The order of the 1s 3ℓ levels of charges −1, −1, +3 with masses 1.5, 1, ∞

Particles 1, 2 and 3 have charges −1, −1, +3 and masses 1.5, 1, ∞, and move in continuous space. With ħ = 1,
H = p₁²/3 + p₂²/2 − 3/r₁ − 3/r₂ + 1/r₁₂,
where r₁ and r₂ are measured from particle 3.
Without the repulsion, the third S, the second P° and the lowest D levels coincide, in the shell 1s 3ℓ. The mark ° means odd parity. In all these sectors the continuum starts at E∞ = −6.75, the 1s energy of the pair (1, 3). Prove in which order the levels lie, by enclosing their binding energies B = E∞ − E.

Bounds and intervals are rounded outwards (lower ends down, upper ends up). So are the percentages, which come from the printed intervals.

First-order perturbation theory, which proves no order, starts from B = 0.5000 and raises the energies by these amounts:
level | direct repulsion | B
S | 0.3082 | 0.1918
P° | 0.3309 | 0.1691
D | 0.3333 | 0.1667
It suggests the energy order S < P° < D.

A proof needs an upper bound on one level to fall below a lower bound on another. Bazley's projection replaces 1/r₁₂ by the inverse of the matrix of r₁₂ on j hydrogenic states, which by Cauchy–Schwarz lowers every level. It bounds B for each level and for the next one of its sector:
level | j | B ≤ | next level's B ≤ | exponents of r₁, r₂ in its trial function
S | 13 | 0.2531 | 0.1383 | (4.5, 0.67) (5.2, 5.2)
P° | 11 | 0.2334 | 0.1302 | (4.5, 0.51) (5.2, 5.2)
D | 9 | 0.2246 | 0.1263 | (4.5, 0.87) (3.5, 3.5)

With ρ the bound on the next level, Temple's inequality E ≥ ⟨H⟩ − σ²/(ρ − ⟨H⟩) turns a function of small variance σ² into a lower bound, and Lehmann's method picks the best one. Rayleigh–Ritz gives the upper bound. The functions are those exponentials times angular factors and polynomials of degree up to Ω in r₁, r₂, r₁₂. Some exponents were tuned beforehand with dozens of terms, which the times leave out. Brackets give the best interval for B so far, Bazley's bound included. A level is refined, up to Ω = 11 or 380 terms, only while its interval overlaps another's, and otherwise keeps its last one.
Ω = 2 (up to 16 terms, 0.07 s): S [0.2349, 0.2531], P° [0.2201, 0.2334], D [0.22220, 0.22298]. In energy, this puts S below P° and D.
Ω = 3 (up to 38 terms, 0.2 s): P° [0.2230, 0.2305], D [0.222287, 0.222365]. In energy, this puts P° below D.

So the energies obey S < P° < D. Between neighbours whose order is proved, B falls by 1.8 to 12% from S to P° and 0.28 to 3.6% from P° to D. First order has every proved pair right. Upper bounds on the energies alone would have put D below P° at Ω = 2.